A lower bound worked in full for cyanic acid (HOCN), (4e, 3o)

The model geometry is planar Cs, with these bond lengths in Å: C–O 1.29; C–N 1.16; O–H 0.96. Angles: O–C–N 180°, H–O–C 112°. H is the Coulomb Hamiltonian of 4 electrons in the 3 natural orbitals of a ¹A′ CASSCF/cc-pVDZ solution, with 9 inner orbitals (9 a′) kept full.

Orbitals (Cs labels; main atomic weights):
1 (a″): O 2pπ
2 (a″): π(C–N); N 2p 57%, C 2p 39%
3 (a″): π*(C–N); C 2p 52%, N 2p 42%

With E_pq = Σ_σ a†_pσ a_qσ, and leaving out the constant energy of the nuclei and inner orbitals, H = Σ h_pq E_pq + ½ Σ (pq|rs)(E_pq E_rs − δ_qr E_ps). The integrals below, rounded to whole millihartrees (mEh), define this finite model, whose lower bounds say nothing about the continuum. Those not related to them by permutation symmetry are zero.
h₁₁ = −1927, h₂₂ = −1559, h₃₃ = −1190, h₁₂ = −38, h₁₃ = 12, h₂₃ = −86
(11|11) = 732, (22|22) = 540, (33|33) = 569, (11|22) = 283, (11|33) = 332, (22|33) = 537
(12|12) = 16, (13|13) = 35, (23|23) = 157
(11|12) = −53, (11|13) = −82, (11|23) = 86, (12|13) = 23, (12|22) = 27, (12|23) = 9, (12|33) = 27, (13|22) = 40, (13|23) = 7, (13|33) = 41, (22|23) = −58, (23|33) = −38

Enclose its lowest singlet energy E by a trial state and a certificate short enough to check.

Energy bounds are rounded outwards (lower ones down, upper ones up), and floors on eigenvalues are rounded down. Gaps come from the printed energies.

The determinant Φ with occupations |220⟩ has E₀ = 2h₁₁ + 2h₂₂ + (11|11) + (22|22) + 4(11|22) − 2(12|12) = −4600. These orthogonal functions have its spin:
E₃₂²Φ/2, with coupling to Φ (23|23) = 157, lies −2h₂₂ + 2h₃₃ − (22|22) + (33|33) − 4(11|22) + 4(11|33) + 2(12|12) − 2(13|13) = 925 above it
E₃₁²Φ/2, with coupling to Φ (13|13) = 35, lies −2h₁₁ + 2h₃₃ − (11|11) + (33|33) − 4(11|22) + 4(22|33) + 2(12|12) − 2(23|23) = 2045 above it
On Φ and these, H − E₀ has the lower triangle [0; 157, 925; 35, 16, 2045]. The coefficients 1, −0.16, −0.02 give E ≤ −4600 − 27.0396/1.026 ≤ −4626.35. Full CI, which is numerically exact, gives E ≤ −4626.418, so the correlation energy E₀ − E is 26.418 mEh.

On 4 electrons, H is a sum over pairs of K = (h + h′)/3 + v, where h and h′ act on the pair's two electrons and v is their repulsion. A singlet has on average 3 singlet and 3 triplet pairs. Each costs at least K's lowest eigenvalue for its spin (the D condition). The normalized pair 11 has 2×(−1927)/3 + 732 = −552.7, and 12 has (−1927 − 1559)/3 + 283 ± 16. Here are K's blocks, as rounded lower triangles, each with a floor on its eigenvalues that was proved by exact elimination.
Singlet 11, 12, 13, 22, 23, 33: [−552.7; −92.9, −863.0; −110.3, 80.3, −672.0; 16.0, 20.3, 12.7, −499.3; 32.5, 53.0, 21.3, −122.6, −222.3; 35.0, 9.9, 63.6, 157.0, −94.3, −224.3] ≥ −907.1
Triplet 12, 13, 23: [−895.0; 34.3, −742.0; −35.0, 7.3, −536.3] ≥ −905.9
So E ≥ −3×907.1 − 3×905.9 = −5439.0, a gap of 3076% of the correlation energy.

Holes give the Q condition. The full shell has the Fock elements F₁₁ = −1927 + 732 + 2×283 − 16 + 2×332 − 35 = −16, F₂₂ = −1559 + 540 + 2×283 − 16 + 2×537 − 157 = 448, F₃₃ = −1190 + 569 + 2×332 − 35 + 2×537 − 157 = 925, F₁₂ = −17, F₁₃ = 42 and F₂₃ = −33, and the energy tr(h + F) = −3319. Its 2 holes have −F for h and the same repulsion, and form one singlet pair.
Singlet 11, 12, 13, 22, 23, 33: [764.00; −50.91, −133.00; −175.36, 142.00, −542.00; 16.00, 62.23, 12.73, −356.00; 32.53, 7.00, 51.00, −35.36, −679.00; 35.00, 9.90, −1.41, 157.00, −7.07, −1281.00] ≥ −1307.42
So E ≥ −3319 − 1307.42 = −4626.42, which is exact but for rounding, since any state of one pair is allowed.